Frustrating spins 1 and 3/2 on a triakis tetrahedron

Sites 1, 3, 5, 8 have spin s = 3/2; sites 2, 4, 6, 7 have spin s = 1. H = Σ J Sᵢ·Sⱼ over 18 bonds:
J = 4 on 1–2, 1–4, 1–7, 2–3, 2–8, 3–4, 3–6, 4–5, 5–6, 5–7, 6–8, 7–8
J = −1 on 6–7
J = x on 2–4, 2–6, 2–7, 4–6, 4–7
As x rises from 0, bound the first point x* at which the ground state's total spin changes.

Bounds are rounded outwards (lower ones down, upper ones up), and the intercepts and slopes of the states' lines are rounded up. Percentages come from the printed bounds.

Write H = A + xB. For x ≤ 0, Lieb–Mattis applies to the sublattices {1,3,5,8} and {2,4,6,7}, of spins 4×3/2 = 6 and 4×1 = 4, so S = 2. Let E be the lowest energy with S = 2, and F that of the other 10 sectors. Certified diagonalization (0.3 s) gives, at x = 0:
S | multiplets | energy ≥ | slope ⟨B⟩ ≤
0 | 168 | −65.376 | 4.411
1 | 451 | −76.305 | 4.604
2 | 601 | −87.584 | 4.735
3 | 598 | −78.289 | 4.762
4 | 482 | −65.920 | 4.796
5 | 322 | −50.497 | 4.837
The 5 sectors left out have energy ≥ −32.052.

Split B into solvable pieces, with S(…) summing spins:
  0.5 S(2,4)·S(6,7) ≥ −0.5×2×(2 + 1) = −3
  0.25 S(2,4,6)² ≥ 0; likewise S(2,4,7)²
Pairs in several pieces get their full J: 2×0.5 = 1 on 2–4, 2–6 (and pairs equivalent by symmetry). Subtract the squares' s(s+1) terms, 1.5×2 = 3. So B ≥ −3 − 3 = −6. By Weyl, F ≥ −78.289 − 6x while E's state at x = 0 gives E ≤ −87.583 + 4.735x, so x* ≥ 9.294/10.735 ≥ 0.865.

E and F are concave, so they lie above their chords and below their states' lines ⟨A⟩ + x⟨B⟩. The spin holds while one of E's lines is under F's chords, and has changed once one of F's lines is under E's chords. A coarse scan first finds the spin changed at x = 10, so start there.
x = 10: E ≥ −73.215 with line −35.905 − 3.73x, and F ≥ −73.317 (S = 3) with line −39.274 − 3.404x.
  −87.583 + 4.735x minus F's chord is −9.294 at 0 and 33.084 at 10, so x* ≥ 10×9.294/42.378 ≥ 2.19.
  −39.274 − 3.404x minus E's chord is 48.31 at 0 and −0.099 at 10, so x* ≤ 10×48.31/48.409 ≤ 9.98.
x = 6: E ≥ −63.298 with line −70.669 + 1.229x, and F ≥ −64.769 (S = 3) with line −61.569 − 0.533x.
  −87.583 + 4.735x minus F's chord is −9.294 at 0 and 5.596 at 6, so x* ≥ 6×9.294/14.89 ≥ 3.74.
  −61.569 − 0.533x minus E's chord is 26.015 at 0 and −1.469 at 6, so x* ≤ 6×26.015/27.484 ≤ 5.68.
x = 5: E ≥ −65.806 with line −82.603 + 3.36x, and F ≥ −64.519 (S = 3) with line −64.464 − 0.01x.
  [0, 5] is safe: at worst, at 5, −65.803 < −64.519.
  −82.603 + 3.36x minus F's chord is −1.284 at 5 and 2.326 at 6, so x* ≥ 5 + 1×1.284/3.61 ≥ 5.35.
  −64.464 − 0.01x minus E's chord is 1.292 at 5 and −1.226 at 6, so x* ≤ 5 + 1×1.292/2.518 ≤ 5.52.
x = 5.6: E ≥ −64.042 with line −77.495 + 2.403x, and F ≥ −64.606 (S = 3) with line −62.969 − 0.292x.
  −77.495 + 2.403x minus F's chord is −0.961 at 5 and 0.5678 at 5.6, so x* ≥ 5 + 0.6×0.961/1.5288 ≥ 5.377.
  −62.969 − 0.292x minus E's chord is 1.377 at 5 and −0.5622 at 5.6, so x* ≤ 5 + 0.6×1.377/1.9392 ≤ 5.427.
x = 5.4: E ≥ −64.5639 with line −79.7075 + 2.8044x, and F ≥ −64.5574 (S = 3) with line −63.5398 − 0.1884x.
  [5, 5.4] is safe: at worst, at 5.4, −64.563 < −64.558.
  −79.7075 + 2.8044x minus F's chord is −0.00634 at 5.4 and 0.60314 at 5.6, so x* ≥ 5.4 + 0.2×0.00634/0.60948 ≥ 5.4020.
  −63.5398 − 0.1884x minus E's chord is 0.00674 at 5.4 and −0.55284 at 5.6, so x* ≤ 5.4 + 0.2×0.00674/0.55958 ≤ 5.4025.

So 5.4020 ≤ x* ≤ 5.4025. The width is 0.0093% of the lower end, and Weyl's bound reached 16% of that end. To first order in x, S = 0 would cross at (−65.376 + 87.584)/(4.735 − 4.411) ≈ 68.5. Classical spins start to cant near 4.00. Further diagonalization finds a ground state with S = 3 at x = 5.42 and 10.